The spin of four strongly repelling electrons on an eight-dot piece of the triangular lattice

The dots, with one orbital each, lie on a triangular grid:

 1   2   3   4
   5       6
     7   8

The 10 nearest-neighbour bonds are 1–2–3–4, 7–8, 1–5, 2–5, 3–6, 4–6, 5–7 and 6–8. The Hamiltonian is H = −t Σ hᵢⱼ + U Σ nᵢ↑nᵢ↓, where hᵢⱼ = Σσ (c†ᵢσ cⱼσ + h.c.) hops along a bond. Here t = 1, so energies are in units of t.

This finite Hubbard model holds four electrons, and E(S) is its lowest energy with total spin S. Which spin does the ground state have at large U, and from which U on can that be proved?

Each U that suffices for the proof is rounded up, as are bounds marked ≤. Ratios come from the printed numbers.

The one-electron levels are −2.59615, −1.87939, −1.18264, 0.34730, 0.51572, 1.26308, 1.53209 and 2. The fully polarized state fills the lowest four, for an energy of −5.3109 at any U. Let T be the hopping, P project on states with no doubly occupied dot, and Q = 1 − P. At U = ∞ only PTP is left.

S | multiplets in P | in Q | lowest of T | lowest of PTP
0 | 140 | 196 | −8.9511 | −5.9103
1 | 210 | 168 | −8.2543 | −5.9975
2 | 70 | 0 | −5.3109 | −5.3109

The triplet wins at U = ∞, and since that state feels no repulsion, its energy E* ≈ −5.9975 is an upper bound at every U. For another spin, let γ be the height of PTP above E*, and κ the depth of T below E*, so that Q(H − E*)Q ≥ U − κ. With B = QTP, the Schur complement shows that this spin lies above E* once U > κ + ‖B(PTP − E*)⁻¹B†‖, and more crudely once U > κ + ‖B‖²/γ. For S = 0 the crude value is about 2.9536 + 19.50/0.0872. Keeping all of QHQ gives the exact U at which the spin passes E*. Each value is rounded up and verified (0.07 s in all), and covers every larger U. S = 2 has no states in Q, and stays above E*.

S | κ | γ | ‖B‖² | U that suffices: crude | with the resolvent | with all of QHQ
0 | 2.9536 | 0.0872 | 19.50 | 227 | 110 | 104

So the ground state is a triplet for every U ≥ 104. The crude test asks for 2.2 times that, and the resolvent for 1.06 times. The triplet's own energy is lower at finite U, and an upper bound found at one U holds for all smaller U. Using it in place of E* extends the proof a step at a time.

from U | E(1) ≤ | first other spin to reach it | proved down to U
104 | −6.0812 | 0 | 53
53 | −6.1589 | 0 | 36.3
36.3 | −6.2292 | 0 | 28.2
28.2 | −6.2909 | 0 | 23.5
23.5 | −6.3442 | 0 | 20.5
20.5 | −6.3896 | 0 | 18.5
18.5 | −6.4269 | 0 | 17
17 | −6.4597 | 0 | 15.9

Together these prove S = 1 for all U ≥ 15.9, where we stop. Uncertified values of E(S) − E*, for the spins that depend on U, are:

U | S = 0 | S = 1
5 | −1.287 | −1.131
10 | −0.738 | −0.713
20 | −0.356 | −0.401
50 | −0.094 | −0.171
100 | −0.003 | −0.087
200 | 0.042 | −0.044
500 | 0.069 | −0.018

Other electron numbers N < 8 go the same way. Near ties at U = ∞ are left undecided.

N | E* | other S | κ | γ | ‖B‖² | U with the resolvent | with all of QHQ
2 | −4.6670 (S = 0) | 1 | −0.1915 | 0.1915 | 0.00 | 0 | 0
3 | −5.658 (S = 1/2 or 3/2, within 0.01) | – | – | – | – | – | –
5 | −5.7649 (S = 1/2) | 3/2 | 2.1421 | 0.4815 | 11.63 | 21.9 | 17.4
5 | the same | 5/2 | −0.9697 | 0.9697 | 0.00 | 0 | 0
6 | −4.6068 (S = 0) | 1 | 5.1796 | 0.0444 | 19.99 | 401 | 395
6 | the same | 2 | 2.7845 | 0.5744 | 11.43 | 20.6 | 16.2
6 | the same | 3 | −1.0747 | 1.0747 | 0.00 | 0 | 0
7 | −2.5656 (S = 3/2) | 1/2 | 8.4035 | 0.0187 | 23.24 | 1115 | 1105
7 | the same | 5/2 | 3.5626 | 0.1582 | 10.83 | 63.2 | 58.4
7 | the same | 7/2 | −0.5656 | 0.5656 | 0.00 | 0 | 0